Two qubits with YY coupling, and one mode with transverse coupling

With Pauli matrices X, Y, Z and an untruncated oscillator a, in units of a's quantum,
H = 0.25Z₁ + 0.5Z₂ + 0.5Y₁Y₂ + a†a + 0.4X₁(a + a†).
Bound the ground energy E from below, by sums of squares and by constraints on the ground state's moments.

Bounds are rounded outwards (lower ones down, upper ones up). Gaps and percentages come from the printed numbers.

H is real and commutes with Z₁Z₂(−1)^(a†a). A Ritz state with up to 6 quanta gives E ≤ −0.99414045, which is S ≈ 0.0928 below the uncoupled level at −0.90139. Dropping the square A†A with A = 0.4X₁ + a leaves −0.16 + 0.25Z₁ + 0.5Z₂ + 0.5Y₁Y₂, so E ≥ −1.0614, a gap of 0.72 S.

Any other squares A†A may be dropped too, if what remains acts on the qubits alone. Letting A combine a, a† and qubit operators of the same symmetry gives −0.9977, closing 95% of that gap. Further terms in A, the best pair first, with the runners-up in brackets:
Z₂a and Z₂a†: −0.9941443, 99.99% closed (in their place, the pair with Z₁Z₂a would reach about −0.9943074 and that with Z₁a −0.9943330).

Pruned and rounded, such a certificate is H = R + Σ Qᵢⱼvᵢ†vⱼ, with Q positive semidefinite and given by its lower triangle:
v = (X₂, X₁Z₂, Z₁X₂, iZ₁Y₂, a, a†, Z₂a, Z₂a†),
Q = [0.088; 0.133, 0.223; 0.167, 0.249, 0.346; −0.042, −0.053, −0.106, 0.049; −0.087, −0.133, −0.135, 0.01, 0.161; 0.087, 0.133, 0.164, −0.039, −0.093, 0.088; 0.101, 0.25, 0.148, 0.024, −0.101, 0.101, 0.632; 0.101, 0.15, 0.197, −0.053, −0.101, 0.101, 0.093, 0.119].
Expanding reproduces H's terms with oscillators, here up to adjoints:
X₁a: 0.25 + 0.15 = 0.4
a†a: 0.161 + 0.088 + 0.632 + 0.119 = 1
X₂a: −0.087 + 0.087 = 0
iY₂a: −0.101 + 0.101 = 0
X₁Z₂a: −0.133 + 0.133 = 0
Z₁X₂a: −0.135 + 0.164 + 0.024 − 0.053 = 0
iZ₁Y₂a: −0.148 + 0.197 − 0.01 − 0.039 = 0
a²: −0.093 + 0.093 = 0
Z₂a²: −0.101 + 0.101 = 0
Z₂a†a: −2·0.101 + 2·0.101 = 0
What remains is R = −0.913 − 0.084Z₁ + 0.086Z₂ + 0.002Y₁Y₂ − 0.084Z₁Z₂, whose lowest eigenvalue gives E ≥ −1. This short version closes 91% of the first gap.

Allowing every A that is linear in the oscillator is the same as minimizing ⟨H⟩ over moments of degree 2 with all ⟨A†A⟩ ≥ 0, and gives −0.99414055. An eigenstate also has ⟨[H, O]⟩ = 0.
A ground state has ⟨O†[H, O]⟩ ≥ 0 as well, since O cannot lower its energy. One case limits the fourth moment:
O = a²: ⟨0.8X₁a†²a + 2a†²a²⟩ ≤ 0.

In the table O runs over the products whose commutator fits the degree, and ⟨Oᵢ†[H, Oⱼ]⟩ is a positive matrix.
constraints | moments | lower bound | gap/S | time
degree 2: squares | 27 | −0.99414055 | 1.1e-6 | 10 ms
and [H, O] | 27 | −0.99414048 | 3.2e-7 | 20 ms
and O†[H, O] | 27 | −0.99414046 | 1.1e-7 | 50 ms
degree 4: squares alone | 65 | −0.99414055 | 1.1e-6 | 30 ms
and O†[H, O] for O = a² | 65 | −0.99414046* | 1.1e-7 | 30 ms
and [H, O] | 65 | −0.99414046* | 1.1e-7 | 40 ms
and O†[H, O] | 65 | −0.99414046* | 1.1e-7 | 90 ms
*Proved, but the solver was too inaccurate to tell whether these constraints give more.
Squares of degree 4 alone gain nothing, as their quartic terms cannot cancel. The solver's residuals are bounded with the ground state's ‖aᵏψ‖ ≤ 0.4ᵏ, which follows from taking those powers for O. Maximizing ⟨H⟩ under the last row's constraints gives E ≤ −0.9941404 with no trial state.

With ⟨H⟩ held below the Ritz bound, the sixth row encloses these moments of the equal mixture of ground states:
moment | first row's optimum (uncertified) | proved
⟨Z₁⟩ | −0.746 | [−0.7463, −0.7462]
⟨Z₂⟩ | −0.858 | [−0.8578, −0.8577]
⟨Y₁Y₂⟩ | −0.499 | [−0.4994, −0.4993]
⟨X₁a⟩ | −0.242 | [−0.2422, −0.2421]
⟨a²⟩ | 0.097 | [0.0968, 0.0969]
⟨a†a⟩ | 0.065 | [0.0647, 0.0648]